Spectral gap of a quantum graph with seven vertices and 13 wires

The wires are AB, AC, BD, BE, BF, BG, CD, CE, CF, DG, EG of length 1; AF of length 2; EF of length 3. The Hamiltonian is −d²/dx², with ψ continuous and outgoing slopes that add up to zero at each vertex, so λ₁ = 0. Bound the gap λ₂. Which wire's length matters most?

Bounds are rounded outwards (lower ones down, upper ones up). Percentages and ratios come from the printed bounds.

No single cut disconnects the graph, so rearrangement compares it with a ring of the same length 16: λ₂ ≥ π²/64 ≥ 0.154.

From above, take ψ linear on each wire, with A = −8, B = 3, C = −2, D = 8, E = 6, F = −10, G = 11.

wire | ℓ | ∫ψ′² | ∫ψ | ∫ψ²
AB | 1 | 121 | −5/2 | 49/3
AC | 1 | 36 | −5 | 28
AF | 2 | 2 | −18 | 488/3
BD | 1 | 25 | 11/2 | 97/3
BE | 1 | 9 | 9/2 | 21
BF | 1 | 169 | −7/2 | 79/3
BG | 1 | 64 | 7 | 163/3
CD | 1 | 100 | 3 | 52/3
CE | 1 | 64 | 2 | 28/3
CF | 1 | 64 | −6 | 124/3
DG | 1 | 9 | 19/2 | 91
EF | 3 | 256/3 | −6 | 76
EG | 1 | 25 | 17/2 | 223/3
all | 16 | 2320/3 | −1 | 1951/3

With its mean removed, λ₂ ≤ (2320/3)/(1951/3 − (−1)²/16) = 37120/31213 ≤ 1.190.

On all such functions, ∫ψ′² − 1.17∫ψ² has the diagonal (0.94, 3.05, 2.44, 1.83, 0.9933, 0.1033, 1.83) and the off-diagonals −1.195 for ℓ = 1, −0.89 for ℓ = 2 and −0.9183 for ℓ = 3. Of its pivots 0.940, 1.53, −0.587, 10.6, 2.51, 3.36, 0.094, one is negative, so these functions' gap exceeds 1.17. The rest of a general ψ vanishes at the vertices, adds its energy without a cross term, and costs at least π²/9. By Cauchy–Schwarz, 1/λ₂ ≤ 1/1.17 + 9/π², so λ₂ ≥ 0.5660. Dividing the wires into equal elements, the same two arguments give:

length | nodes | lower | upper | width/upper | time
1 | 10 | 0.884 | 0.972 | 9.1% | 1 ms
1/2 | 26 | 0.898 | 0.919 | 2.3% | 1 ms
1/4 | 58 | 0.9009 | 0.9062 | 0.58% | 3 ms
1/8 | 122 | 0.9016 | 0.9030 | 0.16% | 9 ms

On a wire of length ℓ, a solution of energy k² is fixed by its end values, which allows an exact count. The number of levels below k² is Σ⌊kℓ/π⌋ plus the number of negative Gaussian pivots of the vertex matrix with diagonal Σ cot kℓ and off-diagonals −1/sin kℓ.

Here every kℓ is below π, so only the pivots count.

k | pivots, A to G | count
0.94969 | 1.09, 2.19, 0.597, −5.29, 1.84, 5.13, 0.00022 | 1
0.9497 | 1.09, 2.19, 0.597, −5.30, 1.84, 5.13, −0.00012 | 2

The count alone gives 0.901911 ≤ λ₂ ≤ 0.901931, and its lower bound is 5.9 times the first one.

Shortening a wire cannot lower λ₂. Here each in turn loses a length of 1/2.

wire | trial ψ at its vertices | new λ₂ ≥ | new λ₂ ≤ | change of midpoint
EF | 6, −10 | 1.0136 | 1.0137 | +12%
BF | 3, −10 | 0.94304 | 0.94305 | +4.6%
AB | −8, 3 | 0.91281 | 0.91282 | +1.2%
CD | −2, 8 | 0.93265 | 0.93267 | +3.4%
BG | 3, 11 | 0.92025 | 0.92026 | +2.0%
CE | −2, 6 | 0.90742 | 0.90743 | +0.61%
CF | −2, −10 | 0.93757 | 0.93759 | +4.0%
AC | −8, −2 | 0.90631 | 0.90632 | +0.49%
BD | 3, 8 | 0.93122 | 0.93123 | +3.2%
EG | 6, 11 | 0.94625 | 0.94626 | +4.9%
BE | 3, 6 | 0.92189 | 0.92190 | +2.2%
DG | 8, 11 | 0.93134 | 0.93135 | +3.3%
AF | −8, −10 | 0.91748 | 0.91749 | +1.7%

Among these, the largest rise is 12%, for EF.